Choosing moments to bound the energy of a seven-site cluster with 11 bonds in the Hubbard model

The seven sites have one orbital each, and the 11 bonds are 1–2–3–4–5–6, 1–6, 2–6, 3–5, 3–7, 4–7 and 5–7. The Hamiltonian is H = −t Σ hᵢⱼ + U Σ nᵢ↑nᵢ↓, where hᵢⱼ = Σσ (c†ᵢσ cⱼσ + h.c.) hops along a bond. Here t = 1 and U = 8, so energies are in units of t.

E₀ is the lowest energy of this finite lattice model with seven electrons. Which of 10 families of constraints raise a lower bound on it most?

Bounds are rounded outwards (lower ones down, upper ones up). Unless stated otherwise, gaps and percentages come from the printed numbers.

The one-electron levels are −3.314, −1.836, 0, 0.664, 1, 1.486 and 2, so seven free electrons leave an open shell, with one in the orbital at 0.664, at a total of −9.64. With the interaction, the best determinant found gives E₀ ≤ −1.95091, and a Lanczos vector of spin 1/2 over 1225 determinants gives E₀ ≤ −2.54568. Their difference, 0.59477, serves as the correlation energy.

A ground state chosen with total Sᶻ = ½ makes the matrix ⟨A†B⟩ positive semidefinite for A, B in any list of operators, and has ⟨A†(Σnᵢ − 7)⟩ = ⟨A†(Sᶻ − ½)⟩ = 0, so the least ⟨H⟩ under these conditions is a lower bound. The first list has 1, cᵢσ, nᵢ, nᵢ↑nᵢ↓, cᵢ↑cᵢ↓, the spins Sᵢ and their adjoints. Averaging over the four permutations of the sites that preserve H leaves 133 unknown moments, and the bound is −9.22887. No state has the optimal moments found. They make site 2 empty, single and double with probabilities p₀ = 0.000, p₁ = 1.000 and p₂ = 0.000, for which Cauchy–Schwarz limits √(⟨h₁₂⟩² + ⟨h₂₃⟩² + ⟨h₂₆⟩²) to √(8p₁)(√p₀ + √p₂) = 0.00, yet they have √(1.242² + 1.354² + 0.203²) = 1.85.

At site 2 the equations of motion are
  [c₂↑, H] = −c₁↑ − c₃↑ − c₆↑ + 8n₂↓c₂↑,
  [n₂↓c₂↑, H] = 8n₂↓c₂↑ − (n₂↓c₁↑ − S⁻₂c₁↓ + c†₁↓c₂↑c₂↓) − (n₂↓c₃↑ − S⁻₂c₃↓ + c†₃↓c₂↑c₂↓) − (n₂↓c₆↑ − S⁻₂c₆↓ + c†₆↓c₂↑c₂↓).
They suggest some of these 10 candidates, each taken together with adjoints, spin-rotated images and i ↔ j:
- Hubbard operators: nᵢ↓cᵢ↑ on the 7 sites
- bond hops: c†ᵢσ cⱼσ′ on the 11 bonds
- bond pairs: cᵢσ cⱼσ′ on the 11 bonds
- spin-dressed electrons: Sᶻᵢcⱼ↑ + S⁻ᵢcⱼ↓ on the 11 bonds
- pair-dressed holes: c†ⱼ↓cᵢ↑cᵢ↓ on the 11 bonds
- electron triples: cᵢ↑cᵢ↓cⱼ↑ on the 11 bonds
- assisted hops: Σσ (nᵢ,−σ − ½)c†ᵢσ cⱼσ on the 11 bonds
- distant spin dressings: Sᶻᵢcₖ↑ + S⁻ᵢcₖ↓ on the 8 pairs i, k two bonds apart
- distant hops: c†ᵢσ cₖσ′ on the 8 pairs i, k two bonds apart
- three-site density matrices: ρ ⪰ 0 on the 15 connected triples

Each round tries every candidate left. The table gives the share of the remaining gap that it closes, and the best is kept. A row ends when its family is kept. We stop after six rounds. Figures for sets whose bounds aren't printed use unrounded values.

candidate | round 1 | round 2 | round 3 | round 4 | round 5 | round 6
Hubbard operators | 79% | 9% | 22% | 18% | 28%
bond hops | 84%
bond pairs | 67% | 20% | 9% | 2% | 2% | 0.4%
spin-dressed electrons | <0.1% | 27% | 27% | 26%
pair-dressed holes | 45% | 6% | 0% | 0% | 4% | 5%
electron triples | 0% | 13% | 5% | 3% | 1% | <0.1%
assisted hops | 64% | 35% | 33%
distant spin dressings | 0% | 0.2% | 1% | 2% | 10% | 17%
distant hops | 7% | 31% | 18% | 23% | 17% | 9%
three-site density matrices | 79% | 42%

round | added | moments | largest block | seconds for the kept set | E₀ ≥ | gap/correlation energy
1 | bond hops | 470 | 29 | 0.2 | −3.64752 | 185%
2 | three-site density matrices | 1298 | 29 | 1.6 | −3.18787 | 108%
3 | assisted hops | 1554 | 47 | 3.0 | −2.97911 | 73%
4 | spin-dressed electrons | 1654 | 47 | 4.1 | −2.86756 | 54%
5 | Hubbard operators | 1684 | 47 | 5.1 | −2.77620 | 39%
6 | distant spin dressings | 1931 | 47 | 5.3 | −2.73734 | 32%

The spin-dressed electrons work together with the bond hops: they raise the bound by under 0.001 in round 1, but by 0.295 in round 2. Once the bond hops are in, the gain from Hubbard operators falls from 5.268 to 0.104. Leaving one family out of the final set multiplies its gap by 1.11 (bond hops), 1.17 (three-site density matrices), 1.12 (assisted hops), 1.71 (spin-dressed electrons), 1.51 (Hubbard operators) and 1.20 (distant spin dressings).

Here are some uncertified moments of the optima found, beside the symmetry-averaged trial state's. Some spin correlations are left out.

moment | round 1 | round 2 | round 6 | trial state
⟨n₁⟩ | 0.992 | 1.002 | 0.993 | 1.000
⟨n₂⟩ | 0.998 | 1.001 | 1.004 | 1.004
⟨n₃⟩ | 1.000 | 1.001 | 1.003 | 1.012
⟨n₄⟩ | 1.006 | 0.997 | 0.996 | 0.984
⟨n₁↑n₁↓⟩ | 0.033 | 0.036 | 0.032 | 0.025
⟨n₂↑n₂↓⟩ | 0.050 | 0.056 | 0.049 | 0.046
⟨n₃↑n₃↓⟩ | 0.053 | 0.057 | 0.052 | 0.047
⟨n₄↑n₄↓⟩ | 0.039 | 0.038 | 0.035 | 0.032
⟨h₁₂⟩ | 0.580 | 0.516 | 0.570 | 0.399
⟨h₂₃⟩ | 0.866 | 0.824 | 0.705 | 0.712
⟨h₂₆⟩ | 0.605 | 0.556 | 0.297 | 0.391
⟨h₃₄⟩ | 0.441 | 0.419 | 0.411 | 0.231
⟨h₃₅⟩ | 0.521 | 0.467 | 0.243 | 0.328
⟨S₁·S₂⟩ | – | −0.200 | −0.307 | −0.164
⟨S₂·S₃⟩ | – | −0.485 | −0.427 | −0.528
⟨S₂·S₆⟩ | – | −0.235 | −0.043 | −0.214
⟨S₃·S₄⟩ | – | −0.137 | −0.174 | −0.003

The mean occupations per one-electron orbital, each rounded on its own, are:

level | round 1 | round 2 | round 6 | trial state
−3.314 | 1.767 | 1.785 | 1.658 | 1.632
−1.836 | 1.553 | 1.504 | 1.478 | 1.389
0.000 | 1.303 | 1.198 | 1.267 | 1.203
0.664 | 0.837 | 0.899 | 0.834 | 1.054
1.000 | 0.806 | 0.740 | 0.777 | 0.550
1.486 | 0.603 | 0.582 | 0.515 | 0.719
2.000 | 0.132 | 0.291 | 0.471 | 0.453

With the multipliers checked in interval arithmetic, the families kept give −2.73734 ≤ E₀ ≤ −2.54568. For other values of U, here is the bracket with the first list and Hubbard operators, and the share of it that one more family closes.

U | −8 | −2 | 1 | 2 | 4 | 16
E₀ ≤ | −28.714 | −13.551 | −7.969 | −6.524 | −4.420 | −1.357
E₀ ≥ | −30.223 | −13.984 | −8.136 | −7.141 | −5.727 | −2.311
bond hops | 21% | 47% | 52% | 44% | 32% | 30%
bond pairs | 0% | 0% | 0.4% | 5% | 6% | 9%
spin-dressed electrons | 15% | 40% | 79% | 78% | 69% | 84%
pair-dressed holes | 28% | 39% | 28% | 16% | 9% | 5%
electron triples | 0% | 0% | 0% | 0% | 0% | 0%
assisted hops | 6% | 1% | 0.1% | 6% | 13% | 35%
distant spin dressings | 4% | 6% | 25% | 12% | 6% | 4%
distant hops | 0% | 0% | 0% | 0% | 0% | 0%
three-site density matrices | 57% | 61% | 51% | 52% | 45% | 52%